The vertical singlet–triplet gap of maleic anhydride, by partitioning

Maleic anhydride, C₄H₂O₃, is the planar ring O–C(O)–CH–CH–C(O), numbered 1 to 5 in that order, with O6 on C2 and O7 on C5. The ring atoms lie on a circle in the yz plane, with z pointing from its centre to O1 and numbers increasing from +z towards +y, and outside bonds are radial. Its bonds, and their symmetric copies, are O1–C2 = 1.38, C2–C3 = 1.49, C3–C4 = 1.35, C2–O6 = 1.19 and C–H = 1.09 Å. Ĥ is the Coulomb Hamiltonian of 8 π electrons (42 more are frozen) in 7 orbitals: π₁² π₂² π₃² π₄² of Hartree–Fock (RHF) in cc-pVDZ, and the 3 virtual π combinations closest to the STO-3G space. Its rounded integrals define a finite-basis problem, not the continuum one. Energies are in mEh, with totals counted from E(RHF) = −377.255 Eh. The Fock levels are π₁ −701 (45% on O1), π₂ −579 (31% each on O6 and O7), π₃ −506 (44% on O1), π₄ −438 (39% each on C3 and C4), π₅ 97 (22% each on C3 and C4), π₆ 280 (30% each on C2 and C5) and π₇ 330 (27% each on C3 and C4). Percentages are uncertified weights of orbitals on atoms and, below, of vectors in excitations i → a of the RHF determinant (only the largest are listed). The active orbitals are then relaxed to minimize the mean energy of the two states below (CASSCF), and keep their names.

Bound G = E(triplet) − E(singlet) between the lowest states of each spin in these orbitals (labels in C₂v), from growing sets of perturbatively selected configurations. Bounds are rounded outwards. Widths are taken from the printed bounds; other table entries, intermediate steps and diagnostics use unrounded values.

As an exception, the bounds on G come from the printed bounds on the two energies. The Ritz bound U is rounded up.

Each set starts from the heaviest configuration in its spin's lowest state, as found by an untimed diagonalization. The kept configurations give a Ritz bound U, with residual r. Replacing Ĥ's block among the others by anything smaller gives a lower bound, as a small Schur complement. Two choices are a flat floor q, and a scaled diagonal U + κ(D − U), with D each configuration's mean energy. The best q and κ are found from that whole block, and proved by Cholesky factorizations. For small r, the scaled bound is usually about U − e₂/κ, where e₂ = Σr²/(D − U) is the second-order correction.

The singlet (254 ¹A₁ states) starts from RHF's occupations. Its largest second-order terms are 9.05 (π₄² → π₅²), 7.35 (π₂ π₃ → π₅ π₆) and 5.56 (π₃ π₄ → π₅ π₇). With a residual norm of 277.72 and q = 249, the flat bound is 126.51 − √(122.49² + 277.72²) ≈ −177.1.
kept | ms | U | ‖r‖ | q | flat bound | e₂ | κ | scaled bound | state that limits κ
1 | 21 | 4.1 | 278 | 249 | −177.1 | 72.2 | 0.32 | −149.3 | 17% π₃ π₄ → π₅²
4 | 25 | −11.4 | 269 | 282 | −179.6 | 63.6 | 0.38 | −145.9 | 24% π₃ π₄ → π₅²
11 | 23 | −39.5 | 225 | 329 | −151.1 | 39.2 | 0.47 | −116.4 | 5.9% π₂ π₃ π₄ → π₅² π₇
28 | 25 | −70.8 | 142 | 481 | −113.3 | 12.6 | 0.50 | −99.3 | 8.4% π₂² π₄ → π₅² π₆
59 | 32 | −82.1 | 76.8 | 723 | −90.4 | 2.98 | 0.52 | −88.6 | 9.4% π₂² π₄ → π₅² π₆
114 | 40 | −85.0 | 37.8 | 1039 | −86.5 | 0.638 | 0.64 | −86.2 | 11% π₁ π₃² → π₅² π₆
With 59 kept, the scaled bound is 2.9 under the uncertified −85.749, and the flat one 4.7. Plain U − e₂ is no bound: with 1 kept it gives −68.1, above that −85.749.

The triplet (300 ³B₂ states) starts from π₄ → π₅. Left outside is a state that is 68% π₃ → π₅, too low for a useful κ. With a residual norm of 279.03 and q = 157, the flat bound is 171.09 − √(14.09² + 279.03²) ≈ −108.3.
kept | ms | U | ‖r‖ | q | flat bound | e₂ | κ | scaled bound | state that limits κ
1 | 20 | 185.2 | 279 | 157 | −108.3 | – | – | – | 68% π₃ → π₅
4 | 32 | 124.6 | 251 | 206 | −90.7 | 59.1 | 0.25 | −24.0 | 64% π₃ → π₅
15 | 34 | 111.3 | 238 | 356 | −51.4 | 48.9 | 0.35 | −6.3 | 28% π₂ π₄ → π₅²
38 | 36 | 83.6 | 180 | 451 | −5.7 | 25.8 | 0.47 | 28.4 | 13% π₂² → π₅ π₆
70 | 40 | 62.3 | 107 | 586 | 37.0 | 7.11 | 0.58 | 48.7 | 9.6% π₂² → π₆ π₇
136 | 57 | 55.6 | 51.0 | 791 | 51.7 | 1.31 | 0.66 | 53.4 | 12% π₁ π₂ π₃ π₄ → π₅² π₇²
With 70 kept, the scaled bound is 5.4 under the uncertified 54.130, and the flat one 17. Plain U − e₂ is no bound: with 4 kept it gives 65.5, above that 54.130. Ignoring the signs outside the kept 70, as Gershgorin's discs do, would cut κ from 0.58 to −0.25.

Factorizations show that no other symmetry of either spin in this space falls below its bound. Row by row, with the better lower bound, G lies in [−112.4, 334.5], [−12.6, 270.5], [33.2, 227.7], [99.2, 182.9], [130.8, 150.9] and [138.4, 141.8]. The last is [3.766, 3.859] eV, with a width of 2.4% of the uncertified |G| = 139.9 mEh. In this space the singlet is lower, as row 3 is the first to show.